Order of two Bloch levels at Γ in a tetragonal lattice with space group P4₂nm

A particle in the infinite continuum has H = −∇² + V, with

V = 0.1 C₁ + 0.1 C₂ + 0.1 C₃
C₁ = sin 2z
C₂ = cos x cos z + cos y cos z
C₃ = sin x sin y cos z

The coordinates are the phases bᵢ·r of the cell's reciprocal basis, so ∇² = ∂x² + ∂y² + 0.25∂z², with energies in units of ħ²b₁²/2m. Reciprocal vectors G = (h, j, l) have integer entries, and |G|² = h² + j² + 0.25l².

At Bloch vector k = (0, 0, 0), sector A is odd under (x, y, z) → (−y, −x, z) and (−x + π, y + π, z + π). Sector B is even under (x + π, −y + π, z + π), and odd under (−x + π, y + π, z + π). Bound their lowest levels, E_A and E_B, and Δ = E_B − E_A.

Bounds are rounded outwards (lower ones down, upper ones up). Percentages, and bounds on Δ for this V, come from the printed numbers.

Term by term V ≥ −(0.1×1 + 0.1×2 + 0.1×1) = −0.4, and subdividing the cell proves V ≥ v = −0.26.

Sector A has symmetrized waves of kinetic energy 1, 2, 2, …, of which nine are needed.

function | kinetic energy t | mean square
f₁ = cos x − cos y | 1 | 1
f₂ = cos x sin 2z − cos y sin 2z | 2 | 1/2
f₃ = cos 2x cos z − cos 2y cos z | 4.25 | 1/2
f₄ = cos 2x sin z − cos 2y sin z | 4.25 | 1/2
f₅ = cos x cos 4z − cos y cos 4z | 5 | 1/2
f₆ = sin 2x sin y cos z − sin x sin 2y cos z | 5.25 | 1/4
f₇ = sin 2x sin y sin z − sin x sin 2y sin z | 5.25 | 1/4
f₈ = cos 2x sin 3z − cos 2y sin 3z | 6.25 | 1/2
f₉ = sin 2x sin y sin 3z − sin x sin 2y sin 3z | 7.25 | 1/4

C₁f₁ = f₂
C₂f₁ = (1/2) f₃
C₃f₁ = (1/2) f₆
Vf₁ = 0.1 f₂ + 0.05 f₃ + 0.05 f₆
C₁f₂ = (1/2) f₁ − (1/2) f₅
C₂f₂ = (1/4) f₄ + (1/4) f₈
C₃f₂ = (1/4) f₇ + (1/4) f₉
Vf₂ = 0.05 f₁ + 0.025 f₄ − 0.05 f₅ + 0.025 f₇ + 0.025 f₈ + 0.025 f₉

So f₁ has energy θ = 1, and squared couplings (after normalization) w₂ = 0.1²/2 = 0.005, w₃ = 0.05²/2 = 0.00125 and w₆ = 0.05²/4 = 0.000625. Orthogonal to f₁ and f₂, H ≥ t + v ≥ 2 − 0.26 = 1.74. So E = 0.9944 is a lower bound if the Schur complement of H − E on f₁ and f₂ is nonnegative. Each other function lowers that by at most the product of its couplings over t + v − E, which leaves [[a, b], [b, c]], with
a = 0.0056 − 0.00125/2.9956 − 0.000625/3.9956 ≥ 0.00502
c = 0.5028 − 0.0003125/2.9956 − 0.00125/3.7456 − (1/6400)/3.9956 − 0.0003125/4.9956 − (1/6400)/5.9956 ≥ 0.50223
b = 0.05
As a > 0 and ac ≥ b², E_A ≥ 0.9944. From above, f₁ + u f₂ has energy (1 + 0.1 u + u²)/(1 + 0.5 u²), and u = −0.1 gives E_A ≤ 0.9951.

Sector B starts at t = 1, 1.25, 1.25, …, of which 15 are needed.

function | t | mean square
g₁ = sin y | 1 | 1/2
g₂ = sin x sin z | 1.25 | 1/4
g₃ = sin x cos z | 1.25 | 1/4
g₄ = sin x cos y | 2 | 1/4
g₅ = sin y sin 2z | 2 | 1/4
g₆ = sin y cos 2z | 2 | 1/4
g₇ = cos x sin y cos z | 2.25 | 1/8
g₈ = sin x cos y cos 2z | 3 | 1/8
g₉ = sin x sin 3z | 3.25 | 1/4
g₁₀ = sin 2x | 4 | 1/2
g₁₁ = sin 2y cos z | 4.25 | 1/4
g₁₂ = cos 2x sin y | 5 | 1/4
g₁₃ = sin 2x cos 2z | 5 | 1/4
g₁₄ = sin x cos 2y cos z | 5.25 | 1/8
g₁₅ = cos 2x sin y cos 2z | 6 | 1/8

C₁g₁ = g₅
C₂g₁ = g₇ + (1/2) g₁₁
C₃g₁ = (1/2) g₃ − (1/2) g₁₄
Vg₁ = 0.05 g₃ + 0.1 g₅ + 0.1 g₇ + 0.05 g₁₁ − 0.05 g₁₄
C₁g₃ = (1/2) g₂ + (1/2) g₉
C₂g₃ = (1/2) g₄ + (1/2) g₈ + (1/4) g₁₀ + (1/4) g₁₃
C₃g₃ = (1/4) g₁ + (1/4) g₆ − (1/4) g₁₂ − (1/4) g₁₅
Vg₃ = 0.025 g₁ + 0.05 g₂ + 0.05 g₄ + 0.025 g₆ + 0.05 g₈ + 0.05 g₉ + 0.025 g₁₀ − 0.025 g₁₂ + 0.025 g₁₃ − 0.025 g₁₅

Here θ = 1, and w₃ = 0.05²/2 = 0.00125, w₅ = 0.1²/2 = 0.005, w₇ = 0.1²/4 = 0.0025, w₁₁ = 0.05²/2 = 0.00125 and w₁₄ = 0.05²/4 = 0.000625. Keeping g₁ and g₃, with E = 0.976 below 1.25 − 0.26:
a = 0.024 − 0.005/0.764 − 0.0025/1.014 − 0.00125/3.014 − 0.000625/4.014 ≥ 0.01441
c = 0.137 − 0.00125/0.014 − 0.0015625/0.764 − 0.000625/1.764 − 0.00125/2.014 − 0.000625/2.764 − 0.000625/3.764 − (1/6400)/4.764 ≥ 0.04426
b = 0.025
As a > 0 and ac ≥ b², E_B ≥ 0.976. From above, g₁ + u g₃ has energy (1 + 0.05 u + 0.625 u²)/(1 + 0.5 u²), and u = −0.2 gives E_B ≤ 0.9951.

So far −0.0191 ≤ Δ ≤ 0.0007, which leaves the order open. Now let P project on a sector's n functions of least kinetic energy, listed above or not. Ritz's upper bound ignores the rest. Schur's lower bound keeps the couplings to them, but lowers V to −0.26 among them. Aronszajn's lowers W = V + 0.26 ≥ 0 to WP(PWP)⁻¹PW, and also bounds the second level, which Temple's inequality needs.

sector | n | Ritz (upper) | Schur | Aronszajn | Temple | (upper − best lower)/splitting | time
A | 1 | 1.0000 | 0.9927 | 0.9929 | 0.9907 | 99% | 4 ms
A | 3 | 0.99503 | 0.99444 | 0.99445 | 0.99314 | 8.1% | 3 ms
A | 8 | 0.99464 | 0.99448 | 0.99448 | 0.99400 | 2.2% | 3 ms
A | 19 | 0.99448962 | 0.99448956 | 0.99448956 | 0.99448921 | 0.00084% | 3 ms
B | 1 | 1.000 | 0.954 | 0.958 | no bound | 587% | 2 ms
B | 3 | 0.9950 | 0.9851 | 0.9855 | 0.9481 | 133% | 2 ms
B | 8 | 0.98794 | 0.98728 | 0.98728 | 0.97818 | 9.2% | 2 ms
B | 23 | 0.98748 | 0.98732 | 0.98732 | 0.98457 | 2.2% | 4 ms
B | 55 | 0.98732991 | 0.98732986 | 0.98732986 | 0.98732797 | 0.00070% | 7 ms

Hence −0.00715976 ≤ Δ ≤ −0.00715965, and B is lower. Among all the levels at this k (uncertified), E_A is band 8.

First-order perturbation theory gives Δ = 0, missing the splitting. Second order gives 1 − 0.005/1 − 0.00125/3.25 − 0.000625/4.25 ≈ 0.994468 for A, which is provably too low, by about 0.30% of |Δ|. For B it gives 1 − 0.00125/0.25 − 0.005/1 − 0.0025/1.25 − 0.00125/3.25 − 0.000625/4.25 ≈ 0.987468, which is provably too high, by about 1.9% of |Δ|.

By Hellmann–Feynman, ⟨C⟩ is a level's slope in that term's amplitude. Every term has mean 0 in f₁ and g₁. The means in the converged states are uncertified, and the last column is proved.

term | mean in state A | in state B | Δ without the term
C₁ | −0.10 | −0.10 | [−0.00695, −0.00694]
C₂ | −0.01 | −0.05 | [−0.00513, −0.00512]
C₃ | −0.003 | −0.10 | [−0.00201, −0.00200]